Kambe's coupling scheme for a Heisenberg magnet on a square pyramid

Site i has spin sᵢ and spin vector Sᵢ (ħ = 1). Find the lowest eigenvalue E₀, and the fields h at which the magnetization jumps when −hΣᵢ Sᵢᶻ is added, for
  (a) H = −S₁·S₂ − S₁·S₃ + 2S₁·S₄ + 2S₁·S₅ + 2S₂·S₄ + 2S₂·S₅ + 2S₃·S₄ + 2S₃·S₅, with all spins 3/2
  (b) H = S₁·S₂ + S₁·S₃ + S₁·S₄ + S₁·S₅ + S₂·S₄ + S₂·S₅ + S₃·S₄ + S₃·S₅, with all spins 1
  (c) H = 4S₁·S₂ + 4S₁·S₃ + 3S₁·S₄ + 3S₁·S₅ + 3S₂·S₄ + 3S₂·S₅ + 3S₃·S₄ + 3S₃·S₅, with spin 1 on site 1; 1/2 on sites 2, 3, 4 and 5
  (d) H = 2S₁·S₂ + 2S₁·S₃ + 3S₁·S₄ + 3S₁·S₅ + 3S₂·S₄ + 3S₂·S₅ + 3S₃·S₄ + 3S₃·S₅, with all spins 1/2

(a) Let A = S₂ + S₃, B = S₁ + A, C = S₄ + S₅, S = B + C. Then
  H = −S₁·A + 2B·C = (1/2)A² − (3/2)B² − C² + S² + 15/8.
These squares commute, a group of spin p has the square p(p + 1), and only the triangle rule ties their spins. For each spin of each group, keep the least sum of the terms within it, with the spins of its two parts that reach it:
  For A, spin 0 gives 0; 1 gives 1; 2 gives 3; 3 gives 6
  For B, spin 1/2 from (3/2, 1) gives 1 − 9/8 = −1/8; 3/2 from (3/2, 0) gives −45/8; 5/2 from (3/2, 1) gives 1 − 105/8 = −97/8; 7/2 from (3/2, 2) gives 3 − 189/8 = −165/8; 9/2 from (3/2, 3) gives 6 − 297/8 = −249/8
  For C, spin 0 gives 0; 1 gives −2; 2 gives −6; 3 gives −12
  For S, spin 1/2 from (7/2, 3) gives −165/8 − 12 + 3/4 = −255/8; 3/2 from (9/2, 3) gives −249/8 − 12 + 15/4 = −315/8; 5/2 from (9/2, 3) gives −249/8 − 12 + 35/4 = −275/8; 7/2 from (9/2, 3) gives −249/8 − 12 + 63/4 = −219/8; 9/2 from (9/2, 3) gives −249/8 − 12 + 99/4 = −147/8; 11/2 from (9/2, 3) gives −249/8 − 12 + 143/4 = −59/8; 13/2 from (9/2, 3) gives −249/8 − 12 + 195/4 = 45/8; 15/2 from (9/2, 3) gives −249/8 − 12 + 255/4 = 165/8

So E₀ = −315/8 + 15/8 = −75/2, at total spin 3/2. Minimizing each square separately would give −93/2, 24% too low. The slopes of the lower convex hull of the last line are the fields: the magnetization jumps to 5/2 at h = 5, to 7/2 at h = 7, to 9/2 at h = 9, to 11/2 at h = 11, to 13/2 at h = 13 and to 15/2 at h = 15.

(b) With the same groups,
  H = S₁·A + B·C = −(1/2)A² − (1/2)C² + (1/2)S² − 1.
The least partial sums are
  For A, spin 0 gives 0; 1 gives −1; 2 gives −3
  For B, spin 0 from (1, 1) gives −1; 1 from (1, 2) gives −3; 2 from (1, 2) gives −3; 3 from (1, 2) gives −3
  For C, spin 0 gives 0; 1 gives −1; 2 gives −3
  For S, spin 0 from (2, 2) gives −3 − 3 = −6; 1 from (1, 2) gives −3 − 3 + 1 = −5; 2 from (1, 2) gives −3 − 3 + 3 = −3; 3 from (1, 2) gives −3 − 3 + 6 = 0; 4 from (2, 2) gives −3 − 3 + 10 = 4; 5 from (3, 2) gives −3 − 3 + 15 = 9

So E₀ = −6 − 1 = −7, at total spin 0. Every square is at its own optimum. The magnetization jumps to 1 at h = 1, to 2 at h = 2, to 3 at h = 3, to 4 at h = 4 and to 5 at h = 5.

(c) With the same groups,
  H = 4S₁·A + 3B·C = −2A² + (1/2)B² − (3/2)C² + (3/2)S² − 4.
The least partial sums are
  For A, spin 0 gives 0; 1 gives −4
  For B, spin 0 from (1, 1) gives −4; 1 from (1, 1) gives −4 + 1 = −3; 2 from (1, 1) gives −4 + 3 = −1
  For C, spin 0 gives 0; 1 gives −3
  For S, spin 0 from (1, 1) gives −3 − 3 = −6; 1 from (0, 1) gives −4 − 3 + 3 = −4; 2 from (1, 1) gives −3 − 3 + 9 = 3; 3 from (2, 1) gives −1 − 3 + 18 = 14

So E₀ = −6 − 4 = −10, at total spin 0. Minimizing each square separately would give −11, 10% too low. The magnetization jumps to 1 at h = 2, to 2 at h = 7 and to 3 at h = 11.

(d) With the same groups,
  H = 2S₁·A + 3B·C = −A² − (1/2)B² − (3/2)C² + (3/2)S² − 3/4.
The least partial sums are
  For A, spin 0 gives 0; 1 gives −2
  For B, spin 1/2 from (1/2, 1) gives −2 − 3/8 = −19/8; 3/2 from (1/2, 1) gives −2 − 15/8 = −31/8
  For C, spin 0 gives 0; 1 gives −3
  For S, spin 1/2 from (3/2, 1) gives −31/8 − 3 + 9/8 = −23/4; 3/2 from (3/2, 1) gives −31/8 − 3 + 45/8 = −5/4; 5/2 from (3/2, 1) gives −31/8 − 3 + 105/8 = 25/4

So E₀ = −23/4 − 3/4 = −13/2, at total spin 1/2. Every square is at its own optimum. The magnetization jumps to 3/2 at h = 9/2 and to 5/2 at h = 15/2.